Weighted clusters for the spin-1 bilinear-biquadratic model on the bilayer square lattice, J = (1, 1), b = −1

Spins 1 sit on the infinite bilayer square lattice. Its 2D cell has two sites (A1, A2), and A1(1,0) is A1 shifted by (1,0) cells. Each cell's five bonds form two symmetry classes:
class 1, J₁ = 1: A1–A1(1,0), A1–A1(0,1), A2–A2(1,0), A2–A2(0,1) (in a layer, making separate nets)
class 2, J₂ = 1: A1–A2 (rungs, making dimers)
H = Σ J [Sᵢ·Sⱼ + b (Sᵢ·Sⱼ)²] counts each bond once, with b = −1 and ħ = 1. Bound the ground-state energy per site, e.

Bounds are rounded outwards (lower ones down, upper ones up), and a tiny safety margin can shift even round values. Unless stated otherwise, gaps and percentages come from the printed numbers.

Let c₁, c₂ be the means of ⟨S·S⟩ over each class and q₁, q₂ those of ⟨(S·S)²⟩ over each class. Then e = 2c₁ + 0.5 c₂ − 2q₁ − 0.5 q₂. One bond has S·S = −2, −1, 1 at total spin 0, 1, 2, with levels −6, −2, 0. Term by term, e ≥ −(5/2) × 6 = −15.0000.

Any state bounds e from above. These repeat a unit along the given cell vectors, perhaps with commuting or disjoint gates on top, so that interval arithmetic can evaluate them on the infinite lattice.
optimized unit | repeated by | e ≤
four unentangled spins | (1,1) (1,−1) | −7.5 + 10⁻⁶
one 8-site cluster | (2,0) (0,2) | −7.9491
two 10-site clusters joined by four 3-site and four 2-site gates | (3,−1) (1,3) | −8.1232

For Anderson's cluster bound, spread one cell's total couplings, 4 for c₁, 1 for c₂, −4 for q₁ and −1 for q₂, over the matching terms in a cluster, to make an operator W. Averaged over its symmetry copies, ⟨W⟩ = 2e in the ground state, so e ≥ λ/2 for its lowest eigenvalue λ. The weights can be tuned, and other terms added with weights that cancel over equivalent places, since neither changes that average. These are six of 31 clusters tried with tuned weights, each the best trade-off of bound and simplicity in its size range, except V, picked as a weaker contrast:
I, a class-1 bond with one of its eight neighbours: A1, A1(1,0), A2
II, A1 with four of its five neighbours: A1, A1(−1,0), A1(0,1), A1(0,−1), A2
III, A1 with its five neighbours: A1, A2, A1(1,0), A1(−1,0), A1(0,1), A1(0,−1)
IV, a square with four of its twelve neighbours: A1, A2, A2(1,0), A1(1,0), A1(−1,0), A2(−1,0), A1(0,1), A1(0,−1)
V, a class-1 square with four of its twelve neighbours: A1, A1(1,0), A1(1,1), A1(0,1), A2, A2(1,0), A2(0,1), A2(1,1)
VI, a class-2 bond with its eight neighbours: A1, A2, A1(1,0), A1(−1,0), A1(0,1), A1(0,−1), A2(1,0), A2(−1,0), A2(0,1), A2(0,−1)

The table has certified lower bounds on e, with the number of free weights in brackets. The gap is from a row's best bound to the best trial state's energy, relative to 4.7899, that state's depth below the infinite-temperature energy −10/3.
cluster | sites | bonds by class | equal weights | tuned weights | added pair terms | added four-site terms | gap | seconds
I | 3 | 1+1 | −12.7883 | none free | none free | not run | 97% | <0.1
II | 5 | 3+1 | −9.1046 | −9.1046 (2) | −9.1046 (4) | −9.1046 (5) | 20% | 0.1
III | 6 | 4+1 | −8.7417 | none free | none free | none free | 13% | <0.1
IV | 8 | 6+3 | −9.2296 | −8.7241 (6) | −8.6977 (14) | −8.6968 (33) | 12% | 6
V | 8 | 8+4 | −9.6609 | none free | none free | none free | 32% | 0.1
VI | 10 | 8+5 | −9.0295 | −8.6952 (2) | none free | not run | 12% | 4
On VI, tuned weights close 37% of the gap from −9.0295 and added pair terms none. The 6 sites of III beat the 8 of V by 0.9192.

Number the sites of IV from 1 to 8. Each row's terms share its weight evenly.
for | terms | equal weight | mean in a ground state of that W | tuned weight
c₁ | 1–4, 1–5 | 4/3 | −1.131 | 2.12
c₁ | 1–7, 1–8 | 4/3 | −1.205 | 1.97
c₁ | 2–3, 2–6 | 4/3 | −1.380 | −0.09
c₂ | 1–2 | 1/3 | −0.711 | 1.21
c₂ | 3–4, 5–6 | 2/3 | −1.270 | −0.21
q₁ | 1–4, 1–5 | −4/3 | 2.342 | −1.82
q₁ | 1–7, 1–8 | −4/3 | 2.439 | −1.91
q₁ | 2–3, 2–6 | −4/3 | 2.794 | −0.27
q₂ | 1–2 | −1/3 | 1.844 | −0.75
q₂ | 3–4, 5–6 | −2/3 | 2.558 | −0.25
Equal weights let q₁ be 2.342 on 1–4 but 2.794 on the equivalent 2–3. Tuning gives these two terms the weights −0.91 and −0.14, and both means become 2.342 in a mixture of the tuned W's lowest states. For total Sᶻ = 0, 1, 2, 3, 4, W's lowest levels are −17.4483, −17.4483, −17.4483, −17.4475, −17.4475, and no other sector goes below the least of them. With these rounded weights, interval Cholesky factorization proves W ≥ −17.4483, so e ≥ −8.7242. The table's −8.7241 comes from a separate certificate, with the weights tuned to seven decimals.

That optimum still tells apart operators that the lattice makes equivalent. Added terms equalize the sets (a) and (b) in turn, each the best of up to four tried, using four of the eight further free weights.
set | added terms | mean just before its turn | weight
(a) | S·S on 1–3, 1–6 | 0.884 | −1.48
(a) | S·S on 2–4, 2–5 | 0.966 | 0.42
(a) | S·S on 2–7, 2–8 | 0.968 | 1.06
(b) | S·S on 3–6 | 0.968 | −0.15
(b) | S·S on 4–5 | 0.968 | −0.47
(b) | S·S on 7–8 | 0.983 | 0.62
The ten earlier weights are now 1.86, 2.33, −0.19, 1.74, −0.74, −2.12, −1.75, −0.13, −0.48, −0.52. With this rounding, W ≥ −17.3965, so e ≥ −8.6983, a gain of 0.0259. With unrounded weights, the two steps bring 89% and 11% of the gain. The table's −8.6977 comes from a separate certificate, with all 14 free weights tuned to seven decimals.

The best lower bound is the table's entry for VI with tuned weights, whose certificate isn't printed. So −8.6952 ≤ e ≤ −8.1232, which is 0.6232 to 1.1952 below the unentangled state's −7.5. Diagonalizing 12 sites with periods (2,−2) (1,2) gives an uncertified −7.1071, which the upper bound rules out for the infinite lattice.
uncertified mean | optimum of cluster VI | best trial state | difference × coefficient in e
c₁ | −1.1663 | −1.0628 | 0.2070
c₂ | −1.1620 | −1.1302 | 0.0159
q₁ | 2.3180 | 2.1557 | 0.3246
q₂ | 2.2907 | 2.2426 | 0.0241
The last column adds up to 0.5716, which differs from cluster VI's gap of 0.5720 owing to rounding.

Retuning cluster IV, without added terms, at other values of b gives these bounds, beside its uncertified means:
b | e ≥ | c₁ | c₂ | q₁ | q₂
−1.75 | −13.1227 | −1.13 | −1.09 | 2.37 | 2.30
−1.5 | −11.6514 | −1.14 | −1.10 | 2.36 | 2.30
−1.25 | −10.1848 | −1.15 | −1.12 | 2.35 | 2.29
−0.75 | −7.2715 | −1.18 | −1.15 | 2.33 | 2.28
−0.5 | −5.8299 | −1.19 | −1.17 | 2.30 | 2.27
0 | −3.0001 | −1.20 | −1.20 | 2.22 | 2.22
Used as a trial state at another b, the original ground state has energy e + (2q₁ + 0.5 q₂)(b + 1), which can't be below that row's bound. Since e ≤ −8.1232, b = 0 gives 2q₁ + 0.5 q₂ ≥ (−3.0001 + 8.1232)/1 ≥ 5.123 and b = −1.75 gives 2q₁ + 0.5 q₂ ≤ (−13.1227 + 8.1232)/(−0.75) ≤ 6.666.